Bounds from concavity in the spinless t–V model on the chain at n = 1/2

Spinless fermions move on an infinite one-dimensional lattice. The bonds are j–(j+1). Each site has two bonds.

  H = Σ_bonds [−t T_ij + V q_i q_j],

with T_ij = c†_i c_j + h.c. and q_i = n_i − ½. Here t = 1 and V = 1. There are n = 1/2 fermions per site, and e is the ground-state energy per site. What do energy bounds at other values of V prove about w = ⟨∂H/∂V⟩ per site, in any ground state at V = 1?

Bounds on e and w are rounded outwards (lower ones down, upper ones up), and a tiny safety margin can shift even round values. Gaps come from the printed numbers.

Here w = ⟨q_i q_j⟩, averaged over equivalent terms. The ground state at V = 1 is a trial state at any other V, so e(V) ≤ e(1) + (V − 1)w. A lower bound at a larger V therefore limits w from below, and one at a smaller V from above.

Lower bounds come from Anderson's argument. In a symmetry-averaged state equivalent terms have equal means, so one cell of H has the same mean as any cluster operator h with the same total coefficient for each type of term. That mean is at least the lowest level of h over all particle numbers. The coefficients are optimized on the sites 0 1 2 3 4 5, and then on 0 1 2 3 4 5 6 7 8 9 10 11 12, there with T_ij and q_i q_j allowed on further pairs, in 4 s a point. Upper bounds are from matrix-product states of bond dimension up to 56. The gap between the two is given relative to the energy that the upper bound gains over uncorrelated sites, filled at random. These have energy 0.

At V = 1, with sites numbered from 1 as listed, the coefficients on six sites round to
  h = −0.16(T_12 + T_56)/2 − 0.51(T_23 + T_45)/2 − 0.33 T_34 + 0.19(q_1 q_2 + q_5 q_6)/2 + 0.48(q_2 q_3 + q_4 q_5)/2 + 0.33 q_3 q_4.
With 0, 1, 2, … fermions the lowest levels are about 0.25, −0.48, −0.750, −0.789, −0.750, −0.48, 0.25. The proved minimum gives e ≥ −0.7894.

At V = 2, the coefficients on six sites round to
  h = −0.17(T_12 + T_56)/2 − 0.5(T_23 + T_45)/2 − 0.33 T_34 + 0.33(q_1 q_2 + q_5 q_6)/2 + (q_2 q_3 + q_4 q_5)/2 + 0.67 q_3 q_4.
The levels are about 0.50, −0.51, −0.88, −0.934, −0.88, −0.51, 0.50. The proved minimum gives e ≥ −0.9343.

The table's other lower bounds, including all those on 13 sites, come from separate certificates that are not shown. Unless stated otherwise, what follows uses the better lower bound in each row.
V | lower bound, 6 sites | lower bound, 13 sites | upper bound | gap
0 | −0.6667 | −0.6420 | – | –
0.25 | −0.6952 | −0.6686 | – | –
0.5 | −0.7252 | −0.6966 | −0.6903 | 0.91%
0.75 | −0.7566 | −0.7261 | – | –
1 | −0.7894 | −0.7570 | −0.7499 | 0.95%
1.5 | −0.8591 | −0.8231 | – | –
2 | −0.9343 | −0.8949 | −0.8862 | 0.98%
3 | −1.1003 | −1.0557 | – | –
4 | −1.2853 | −1.2403 | – | –

The chords from V = 1 are:
  to 0: w ≤ (−0.7499 + 0.6420) ≤ −0.107
  to 0.25: w ≤ (−0.7499 + 0.6686)/0.75 ≤ −0.108
  to 0.5: w ≤ (−0.7499 + 0.6966)/0.5 ≤ −0.106
  to 0.75: w ≤ (−0.7499 + 0.7261)/0.25 ≤ −0.095
  to 1.5: w ≥ (−0.8231 + 0.7499)/0.5 ≥ −0.147
  to 2: w ≥ (−0.8949 + 0.7499) ≥ −0.145
  to 3: w ≥ (−1.0557 + 0.7499)/2 ≥ −0.153
  to 4: w ≥ (−1.2403 + 0.7499)/3 ≥ −0.164
So −0.145 ≤ w ≤ −0.108, from V = 2 and 0.25. The trial state has −0.125 (uncertified). With six sites the range is −0.176 to −0.083. The short chord to 1.5 is not the best, and over so small a step the gap 0.0071 amounts to 0.014 in w.

At V = 0.5 the best chords go to 1.5 and 0: w ≥ (−0.8231 + 0.6903) ≥ −0.133 and w ≤ (−0.6903 + 0.6420)/0.5 ≤ −0.096, against −0.113 in the trial state.
At V = 2 the best chords go to 3 and 1: w ≥ (−1.0557 + 0.8862) ≥ −0.170 and w ≤ (−0.8862 + 0.7570) ≤ −0.129, against −0.148 in the trial state.
These two ranges overlap, so they do not prove that w changes at all. Concavity also fills in the table: e(1.25) is at least the average of −0.7570 and −0.8231, so at least −0.7901, and at most −0.7499 + 0.25 × (−0.108) ≤ −0.7769.